H₆⁵⁺ as a chain of three pairs, lowest δ state: a lower bound from the local energy, built term by term

An electron moves around these fixed nuclei, with positions (x, y, z) in bohr:
  1: charge 1 at (0, 0, −40.6)
  2: charge 1 at (0, 0, −26.6)
  3: charge 1 at (0, 0, −7)
  4: charge 1 at (0, 0, 7)
  5: charge 1 at (0, 0, 26.6)
  6: charge 1 at (0, 0, 40.6)
E is the lowest level that is odd in x and y. In atomic units, without the constant repulsion between the nuclei, H = −∇²/2 + V, where V is the sum over the nuclei of −(charge)/(distance from the nucleus). The lowest such state is χ = xy times a positive function, as it has no nodes beyond those that its symmetry forces. Since ∇²χ = 0, ∇²(χf) = χΔf, where Δf = ∇²f + 2∇χ·∇f/χ.
A variational calculation with many Gaussians gives E ≈ −0.2508 (computed). The task is to prove a lower bound without a basis set.

Terms that are alike share a coefficient, and are written as sums:
  Σ is over all the nuclei
  Σ_A is over nuclei 1 and 6
  Σ_B is over nuclei 2 and 5
  Σ_C is over nuclei 3 and 4
  Σ_K is over the pairs (1, 2) and (6, 5), 14 apart
  Σ_L is over the pair (3, 4), 14 apart
  Σ_M is over the pairs (2, 3) and (5, 4), 20 apart
Inside a sum, a is the electron's distance from the first nucleus and b from the second. So |∇a| = 1 and Δa = 6/a, and c = ∇a·∇b is the cosine of the angle between the directions to the two nuclei. Also r² = x² + y² + z².

The local energy of φ = χ exp(−S) is
  W = Hφ/φ = V + ΔS/2 − |∇S|²/2.
For any state ψ of this symmetry, integration by parts gives ⟨ψ|H − W|ψ⟩ = ∫|∇ψ − ψ∇φ/φ|²/2 ≥ 0, so E ≥ inf W (Barta's inequality). Here S must be finite inside the region. It may have cusps, but no kink across a surface, which would add a delta function to W. W is concave in the coefficients of S, so optimizing them is a convex problem with one constraint for each configuration, and only a few constraints are active. Adding a multiple of f to S changes W at the rate Δf/2 − ∇S·∇f. It can raise the best bound by at most its coefficient times the sum of these rates, weighted by the active constraints' Lagrange multipliers. Limits are for ε → 0⁺. Where W diverges, the constraint is that its leading coefficient is not negative, and the rates are those of that coefficient. The rates use the printed coefficients. Multipliers and optimized values are only computed. The multipliers add up to 1, apart from those where W diverges, and negligible ones are left out. “Proved” means that W ≥ the bound was verified for all configurations by interval arithmetic on boxes, with 1/r as a coordinate far away, and with each pole bounded through its coefficient. Proved bounds are rounded down, and the gaps and their percentages come from the bounds and E as printed.

Start with S = α Σ_A(a) + β Σ_B(a) + γ Σ_C(a), a product of orbitals on all the nuclei. W's poles at the nuclei must not be negative, so α ≥ 1/3, β ≥ 1/3 and γ ≥ 1/3. But far away all the ∇a are parallel, so |∇S|² tends to at least 4, and the best bound is only −2. S needs each cusp only near its own nucleus.

Each new term comes from a scan of simple ones, with additive constants sized from the variational calculation. Every candidate in turn is added, with all the coefficients roughly optimized, and one is picked by how close its bound comes to the computed E, with a penalty for a long formula. The other candidates shown are sampled afterwards, favouring those that gain, but leaving out any that beat it or nearly tie. Pairs of the candidates shown are tried too, though some may be skipped. A pair is kept only if it looks clearly better than those tried that include the term picked and have no tiny coefficient. The search also tries dropping a term that it added earlier. These tries are reported only when they are adopted.

Round 1. About 200 candidates are tried for a term δf, including these:
  f = Σ_M(ln(50 + ab)), Δf = Σ_M(6a/(b(50 + ab)) + 6b/(a(50 + ab)) + 2c/(50 + ab) − a²/(50 + ab)² − b²/(50 + ab)² − 2abc/(50 + ab)²).
  f = ln(Σ_A(exp(−0.15a)) + Σ_B(exp(−0.15a)) + 2 Σ_C(exp(−0.15a))).
  f = Σ_C(ln(50 + a²)), Δf = Σ_C(14/(50 + a²) − 4a²/(50 + a²)²).
  f = Σ_C(ln(200 + a²)), Δf = Σ_C(14/(200 + a²) − 4a²/(200 + a²)²).
With all the coefficients optimized again:
  f | best δ | bound
  Σ_M(ln(50 + ab)) | 3.0 | −0.2707
  ln(Σ_A(exp(−0.15a)) + Σ_B(exp(−0.15a)) + 2 Σ_C(exp(−0.15a))) | −2.5 | −0.2531
  Σ_C(ln(50 + a²)) | no gain (meaning under about 1% of what is left to gain)
  Σ_C(ln(200 + a²)) | no gain
Keep ln(Σ_A(exp(−0.15a)) + Σ_B(exp(−0.15a)) + 2 Σ_C(exp(−0.15a))), so that S = α Σ_A(a) + β Σ_B(a) + γ Σ_C(a) + δ ln(Σ_A(exp(−0.15a)) + Σ_B(exp(−0.15a)) + 2 Σ_C(exp(−0.15a))).
With δ = −2.53, γ = 0.02, β = 0.04 and α = 0.046, E ≥ −0.2532 is proved, which leaves a gap of 0.0024 to the computed E.
At the optimum, the active constraints are:
  (1) (7.1, 0, 6), 7.2 from nucleus 4: multiplier 0.98
  (2) (0, 0, 47), 6.4 from nucleus 6: multiplier 0.02

Round 2. About 200 candidates are tried for a term ηf, including these:
  f = Σ_M(1/(a + b)), Δf = Σ_M(−6/(a(a + b)²) − 6/(b(a + b)²) + 4(1 + c)/(a + b)³).
  f = Σ_C(√(200 + a²)), Δf = Σ_C(7/√(200 + a²) − a²/((200 + a²)√(200 + a²))).
  f = ln(Σ(1/(30 + a²))), for which, with m for the sum, ∇m = Σ((−2a/(30 + a²)²)∇a), Δm = Σ(8a²/(30 + a²)³ − 14/(30 + a²)²) and Δf = Δm/m − |∇m|²/m².
  f = Σ_B(1/(200 + a²)), Δf = Σ_B(8a²/(200 + a²)³ − 14/(200 + a²)²).
  f = Σ_B(ln(50 + a²)), Δf = Σ_B(14/(50 + a²) − 4a²/(50 + a²)²).
Two more from the sample are left out, because their weighted sums of rates are unreliable.
With all the coefficients optimized again:
  f | rates at (1), (2) | weighted sum | best η | bound
  Σ_M(1/(a + b)) | 0.000064, 0.00035 | 0.000070 | 13 | −0.25227
  Σ_C(√(200 + a²)) | 0.043, −1.0 | 0.022 | 0.066 | −0.25178
  ln(Σ(1/(30 + a²))) | 0.0022, 0.027 | 0.0027 | 0.71 | −0.25206
  Σ_B(1/(200 + a²)) | 0.0000017, 0.000055 | 0.0000028 | 390 | −0.25223
  Σ_B(ln(50 + a²)) | 0.000084, −0.056 | −0.0010 | −0.79 | −0.25251
Keep Σ_C(√(200 + a²)), so that S = α Σ_A(a) + β Σ_B(a) + γ Σ_C(a) + δ ln(Σ_A(exp(−0.15a)) + Σ_B(exp(−0.15a)) + 2 Σ_C(exp(−0.15a))) + η Σ_C(√(200 + a²)).
With η = 0.066, δ = −2.77, γ = −0.026, β = 0.007 and α = 0.0514, E ≥ −0.25181 is proved, which leaves a gap of 0.0010.
At the optimum, the active constraints are:
  (1) (8, 0, 7.3), 8.0 from nucleus 4: multiplier 0.883
  (2) (0, 0, 2), 5.0 from nucleus 4: multiplier 0.11
  (3) (0, 0, 51), 10 from nucleus 6: multiplier 0.007
  (4) (ε, 0, 7), on nucleus 4: εW → 3γ − 0.389δ − 1 (to three digits), multiplier 0.0028

Round 3. About 190 candidates are tried for a term ζf, including these:
  f = ln(20 + r²), Δf = 14/(20 + r²) − 4r²/(20 + r²)².
  f = Σ_L(1/(a² + b²)), Δf = Σ_L(−28/(a² + b²)² + 8a²/(a² + b²)³ + 8b²/(a² + b²)³ + 16abc/(a² + b²)³).
  f = Σ_K(ab/(a + b)), Δf = Σ_K(6a/(b(a + b)) + 6b/(a(a + b)) + 2c/(a + b) − 2a(4 + c)/(a + b)² − 2b(4 + c)/(a + b)² + 4ab(1 + c)/(a + b)³).
  f = Σ_L(1/(a + b)), Δf = Σ_L(−6/(a(a + b)²) − 6/(b(a + b)²) + 4(1 + c)/(a + b)³).
With all the coefficients optimized again:
  f | rates at (1), (2), (3), (4) | weighted sum | best ζ | bound
  ln(20 + r²) | −0.017, 0.30, −0.022, 0 | 0.018 | 0.054 | −0.25157
  Σ_L(1/(a² + b²)) | 0.000062, −0.0013, 0.0000042, 0 | −0.000088 | −11 | −0.25155
  Σ_K(ab/(a + b)) | −0.00816, 0.104, −0.492, 0 | 0.00079 | no gain
  Σ_L(1/(a + b)) | 0.00040, −0.0048, 0.00011, −0.015 | −0.00022 | −3.8 | −0.25144
Keep Σ_L(1/(a + b)), so that S = α Σ_A(a) + β Σ_B(a) + γ Σ_C(a) + δ ln(Σ_A(exp(−0.15a)) + Σ_B(exp(−0.15a)) + 2 Σ_C(exp(−0.15a))) + η Σ_C(√(200 + a²)) + ζ Σ_L(1/(a + b)).
With ζ = −4, η = 0.135, δ = −3.134, γ = −0.0912, β = −0.04 and α = 0.078, E ≥ −0.25147 is proved, which leaves a gap of 0.00067.

So far, S = 0.078 Σ_A(a) − 0.04 Σ_B(a) − 0.0912 Σ_C(a) − 3.134 ln(Σ_A(exp(−0.15a)) + Σ_B(exp(−0.15a)) + 2 Σ_C(exp(−0.15a))) + 0.135 Σ_C(√(200 + a²)) − 4 Σ_L(1/(a + b))
gives E ≥ −0.25147. The gap is 0.27% of the binding energy, −E.

The search went further. Those steps are left out, as each gained little or was not proved, but they did lead to a better bound. The best one proved is E ≥ −0.2514, which leaves a gap of 0.00060, and comes from
  S = 0.0817 Σ_A(a) − 0.034 Σ_B(a) − 0.0928 Σ_C(a) − 3.095 ln(Σ_A(exp(−0.15a)) + Σ_B(exp(−0.15a)) + 2 Σ_C(exp(−0.15a))) + 0.13 Σ_C(√(200 + a²)) − 4 Σ_L(1/(a + b)) − 0.06 Σ_M(ln(20 + (a − b)²)).